A sum of squares for spinless fermions on a triangular prism

The c are fermion operators, and n = c†c. There are N particles. Enclose the lowest eigenvalue E₀ of
  (a) H = 3n₁n₂ + 3n₁n₃ + 3n₁n₄ + 3n₂n₃ + 3n₂n₅ + 3n₃n₆ + 3n₄n₅ + 3n₄n₆ + 3n₅n₆ + (c†₁c₂ + c†₁c₃ − c†₁c₄ + c†₂c₃ − c†₂c₅ − c†₃c₆ + c†₄c₅ + c†₄c₆ + c†₅c₆ + h.c.); N = 4
  (b) H = 2n₁n₂ + 2n₁n₃ + 2n₁n₄ + 2n₂n₃ + 2n₂n₅ + 2n₃n₆ + 2n₄n₅ + 2n₄n₆ + 2n₅n₆ − (c†₁c₂ + c†₁c₃ + c†₁c₄ + c†₂c₃ + c†₂c₅ + c†₃c₆ + c†₄c₅ + c†₄c₆ + c†₅c₆ + h.c.); N = 3

Bounds are rounded outwards (lower ones down, upper ones up). Unless stated otherwise, percentages come from the rounded numbers as printed.

(a) The aim is to write the energy as a constant plus squares A†A, whose means cannot be negative. H is unchanged by complex conjugation and the site permutations (1 5 3 4 2 6) and (1 2)(4 5). Average the ground state over the group that these generate, and write ≃ between operators that then have equal means. Then H ≃ 12c†₁c₂ − 6c†₁c₄ + 18n₁n₂ + 9n₁n₄. Take
  A₁ = 4c₁ + 3c₂ + 3c₃ − 2c₄ − 2c₅ − 2c₆ + 3n₄c₁ + n₅c₂ + 3n₆c₃
    A₁†A₁ = 16n₁ + 9n₂ + 9n₃ + 4n₄ + 4n₅ + 4n₆ + 33n₁n₄ + 7n₂n₅ + 27n₃n₆ + (12c†₁c₂ + 12c†₁c₃ − 8c†₁c₄ − 8c†₁c₅ − 8c†₁c₆ + 9c†₂c₃ − 6c†₂c₄ − 6c†₂c₅ − 6c†₂c₆ − 6c†₃c₄ − 6c†₃c₅ − 6c†₃c₆ + 4c†₄c₅ + 4c†₄c₆ + 4c†₅c₆ + 9n₄c†₁c₂ + 9n₄c†₁c₃ − 6n₄c†₁c₅ − 6n₄c†₁c₆ + 4n₅c†₁c₂ + 3n₅c†₂c₃ − 2n₅c†₂c₄ − 2n₅c†₂c₆ + 12n₆c†₁c₃ + 9n₆c†₂c₃ − 6n₆c†₃c₄ − 6n₆c†₃c₅ + 3n₄n₅c†₁c₂ + 9n₄n₆c†₁c₃ + 3n₅n₆c†₂c₃ + h.c.) ≃ 46n₁ + 90c†₁c₂ − 40c†₁c₄ − 80c†₁c₅ + 67n₁n₄ − 56n₁c†₂c₄ + 92n₄c†₁c₂ + 30n₁n₂c†₄c₅
  A₂ = 3c†₁ − 3c†₂ + 9c†₄ − 4c†₅ − 5n₁c†₄ − n₃c†₆
    A₂†A₂ = 115 − 74n₁ − 9n₂ + n₃ − 81n₄ − 16n₅ + 65n₁n₄ − n₃n₆ + (9c†₁c₂ − 12c†₁c₄ + 12c†₁c₅ + 27c†₂c₄ − 12c†₂c₅ + 36c†₄c₅ − 15n₁c†₂c₄ − 20n₁c†₄c₅ + 3n₃c†₁c₆ − 3n₃c†₂c₆ + 9n₃c†₄c₆ − 4n₃c†₅c₆ − 5n₁n₃c†₄c₆ + h.c.) ≃ 115 − 179n₁ + 90c†₁c₂ − 48c†₁c₄ + 78c†₁c₅ + 64n₁n₄ − 30n₁c†₂c₄ − 30n₄c†₁c₂ − 10n₁n₂c†₄c₅
  A₃ = 7c†₁c†₂ − c†₂c†₅ (a Q condition, as squares of pairs c†c† are called)
    A₃†A₃ = 50 − 49n₁ − 50n₂ − n₅ + 49n₁n₂ + n₂n₅ − (7c†₁c₅ − 7n₂c†₁c₅ + h.c.) ≃ 50 − 100n₁ − 14c†₁c₅ + 49n₁n₂ + n₁n₄ + 14n₁c†₂c₄
  (Σn − 4) ≃ −4 + 6n₁, whose mean is 0
Let W = A₁†A₁ + 3A₂†A₂ + 11A₃†A₃ + 265(Σn − 4), and compare it with the energy term by term:
operator | coefficient in W | in 30H
c†₁c₂ | 90 + 3·90 = 360 | 360
c†₁c₄ | −40 + 3·(−48) = −184 | −180
n₁n₂ | 11·49 = 539 | 540
n₁n₄ | 67 + 3·64 + 11 = 270 | 270
n₁ | 46 + 3·(−179) + 11·(−100) + 265·6 = −1 | 0
c†₁c₅ | −80 + 3·78 + 11·(−14) = 0 | 0
n₄c†₁c₂ | 92 + 3·(−30) = 2 | 0
n₁c†₂c₄ | −56 + 3·(−30) + 11·14 = 8 | 0
n₁n₂c†₄c₅ | 30 + 3·(−10) = 0 | 0
1 | 3·115 + 11·50 + 265·(−4) = −165 | 0
So 30H ≃ W + 165 + n₁ + 4c†₁c₄ + n₁n₂ − 8n₁c†₂c₄ − 2n₄c†₁c₂. As ⟨W⟩ ≥ 0 and products of n's have means in [0, 1] and the other terms in [−½, ½], E₀ ≥ (165 − 2 − 4 − 1)/30 = 79/15 ≥ 5.2666.

For an upper bound, take the state (unnormalized; a ket lists its sites' occupations, and its own creation operators stand in the order of those sites):
  2|110110⟩ − 3|110101⟩ + 3|110011⟩ − 3|101110⟩ + 2|101101⟩ − 3|101011⟩ + 3|011110⟩ − 3|011101⟩ + 2|011011⟩ on sites 1, 2, 3, 4, 5 and 6, with ⟨c†₁c₂⟩ = ⟨c†₁c₃⟩ = ⟨c†₂c₃⟩ = ⟨c†₄c₅⟩ = ⟨c†₄c₆⟩ = ⟨c†₅c₆⟩ = −7/22, ⟨c†₁c₄⟩ = ⟨c†₂c₅⟩ = ⟨c†₃c₆⟩ = 0, ⟨n₁n₂⟩ = ⟨n₁n₃⟩ = ⟨n₂n₃⟩ = ⟨n₄n₅⟩ = ⟨n₄n₆⟩ = ⟨n₅n₆⟩ = 1/3, ⟨n₁n₄⟩ = ⟨n₂n₅⟩ = ⟨n₃n₆⟩ = 13/33
This gives 12·(−7/22) = −42/11 from the hopping and 18·(1/3) + 9·(13/33) = 105/11 from the interaction. So ⟨H⟩ = 63/11 ≤ 5.7273.

Hence 5.2666 ≤ E₀ ≤ 5.7273, a gap of 12% of the energy that the trial state gains by hopping (3.818). Numerically (uncertified) E₀ ≈ 5.7251, so the lower bound has over 99% of the slack. Of the unrounded lower bound's slack in the ground state, in shares rounded to add up, the squares in turn hold 25%, 9%, 5%, and the leftover terms 61%.

(b) Average as before. Then H ≃ −12c†₁c₂ − 6c†₁c₄ + 12n₁n₂ + 6n₁n₄. Take
  A₁ = 7c₂ − 5c₃ − 2c₄ − 6c₅ + 4c₆ + 7n₃c₆ − 3n₄c₁ + 2n₆c₄
    A₁†A₁ = 49n₂ + 25n₃ + 4n₄ + 36n₅ + 16n₆ + 9n₁n₄ + 105n₃n₆ − 4n₄n₆ − (35c†₂c₃ + 14c†₂c₄ + 42c†₂c₅ − 28c†₂c₆ − 10c†₃c₄ − 30c†₃c₅ + 20c†₃c₆ − 12c†₄c₅ + 8c†₄c₆ + 24c†₅c₆ − 49n₃c†₂c₆ + 14n₃c†₄c₆ + 42n₃c†₅c₆ + 21n₄c†₁c₂ − 15n₄c†₁c₃ − 18n₄c†₁c₅ + 12n₄c†₁c₆ − 14n₆c†₂c₄ + 10n₆c†₃c₄ + 12n₆c†₄c₅ + 21n₃n₄c†₁c₆ + h.c.) ≃ 130n₁ − 110c†₁c₂ − 124c†₁c₄ + 108c†₁c₅ − 4n₁n₂ + 114n₁n₄ − 24n₁c†₂c₃ + 90n₁c†₂c₄ + 28n₁c†₂c₆ − 124n₄c†₁c₂ − 42n₁n₅c†₂c₄
  A₂ = c†₃ − 7c†₄ − 2c†₅ + 5n₅c†₄ + 5n₆c†₄ + 2n₆c†₅
    A₂†A₂ = 54 − n₃ − 49n₄ − 49n₅ − 49n₆ + 45n₄n₅ + 45n₄n₆ + 54n₅n₆ − 50n₄n₅n₆ + (7c†₃c₄ + 2c†₃c₅ − 4c†₄c₅ − 5n₅c†₃c₄ − 5n₆c†₃c₄ − 2n₆c†₃c₅ + 4n₆c†₄c₅ + h.c.) ≃ 54 − 148n₁ − 8c†₁c₂ + 18c†₁c₅ + 144n₁n₂ + 8n₁c†₂c₃ − 14n₁c†₂c₄ − 10n₁c†₂c₆ − 50n₁n₂n₃
  A₃ = 10c†₁ + 5c†₂ + 6c†₃ + 3c†₄ + 3c†₅ + 3n₃c†₆ − 7n₄c†₁
    A₃†A₃ = 179 − 100n₁ − 25n₂ − 27n₃ − 100n₄ − 9n₅ + 91n₁n₄ − 9n₃n₆ − (50c†₁c₂ + 60c†₁c₃ + 9c†₁c₄ + 30c†₁c₅ + 30c†₂c₃ + 15c†₂c₄ + 15c†₂c₅ + 18c†₃c₄ + 18c†₃c₅ + 18c†₃c₆ + 9c†₄c₅ + 30n₃c†₁c₆ + 15n₃c†₂c₆ + 9n₃c†₄c₆ + 9n₃c†₅c₆ − 35n₄c†₁c₂ − 42n₄c†₁c₃ − 21n₄c†₁c₅ − 21n₃n₄c†₁c₆ + h.c.) ≃ 179 − 261n₁ − 298c†₁c₂ − 84c†₁c₄ − 162c†₁c₅ + 82n₁n₄ − 48n₁c†₂c₄ + 118n₄c†₁c₂ + 42n₁n₅c†₂c₄
  (Σn − 3) ≃ −3 + 6n₁, whose mean is 0
Let W = A₁†A₁ + 3A₂†A₂ + A₃†A₃ + 96(Σn − 3):
operator | in W | in 36H
c†₁c₂ | −110 + 3·(−8) − 298 = −432 | −432
c†₁c₄ | −124 − 84 = −208 | −216
n₁n₂ | −4 + 3·144 = 428 | 432
n₁n₄ | 114 + 82 = 196 | 216
n₁ | 130 + 3·(−148) − 261 + 96·6 = 1 | 0
c†₁c₅ | 108 + 3·18 − 162 = 0 | 0
n₄c†₁c₂ | −124 + 118 = −6 | 0
n₁c†₂c₄ | 90 + 3·(−14) − 48 = 0 | 0
n₁c†₂c₆ | 28 + 3·(−10) = −2 | 0
n₁c†₂c₃ | −24 + 3·8 = 0 | 0
n₁n₅c†₂c₄ | −42 + 42 = 0 | 0
n₁n₂n₃ | 3·(−50) = −150 | 0
1 | 3·54 + 179 + 96·(−3) = 53 | 0
So 36H ≃ W − 53 − n₁ − 8c†₁c₄ + 4n₁n₂ + 20n₁n₄ + 2n₁c†₂c₆ + 6n₄c†₁c₂ + 150n₁n₂n₃. Thus E₀ ≥ (−53 − 1 − 4 − 1 − 3)/36 = −31/18 ≥ −1.7223.

For an upper bound, take the state:
  4|110100⟩ + 4|110010⟩ + 7|110001⟩ + 3|101100⟩ + 6|101010⟩ + 4|101001⟩ − 4|100110⟩ − 3|100101⟩ − 4|010110⟩ − 6|010101⟩ − 7|001110⟩ − 4|001101⟩ on sites 1, 2, 3, 4, 5 and 6, with ⟨c†₁c₂⟩ = ⟨c†₄c₅⟩ = 17/142, ⟨c†₁c₃⟩ = ⟨c†₄c₆⟩ = 10/71, ⟨c†₁c₄⟩ = ⟨c†₂c₃⟩ = ⟨c†₅c₆⟩ = 29/71, ⟨c†₂c₅⟩ = 4/71, ⟨c†₃c₆⟩ = 9/284, ⟨n₁n₂⟩ = ⟨n₄n₅⟩ = 81/284, ⟨n₁n₃⟩ = ⟨n₄n₆⟩ = 61/284, ⟨n₁n₄⟩ = 25/142, ⟨n₂n₃⟩ = ⟨n₅n₆⟩ = 0, ⟨n₂n₅⟩ = ⟨n₃n₆⟩ = 8/71
This gives −4·(17/142) − 4·(10/71) − 6·(29/71) − 2·(4/71) − 2·(9/284) = −521/142 from the hopping and 4·(81/284) + 4·(61/284) + 2·(25/142) + 4·(8/71) = 199/71 from the interaction. So ⟨H⟩ = −123/142 ≤ −0.8661.

Hence −1.7223 ≤ E₀ ≤ −0.8661, a gap of 23% of the energy that the trial state gains by hopping (3.669). Numerically E₀ ≈ −0.9095, so the lower bound has 95% of the slack. The squares hold 18%, 25%, 18%, and the leftover terms 39%.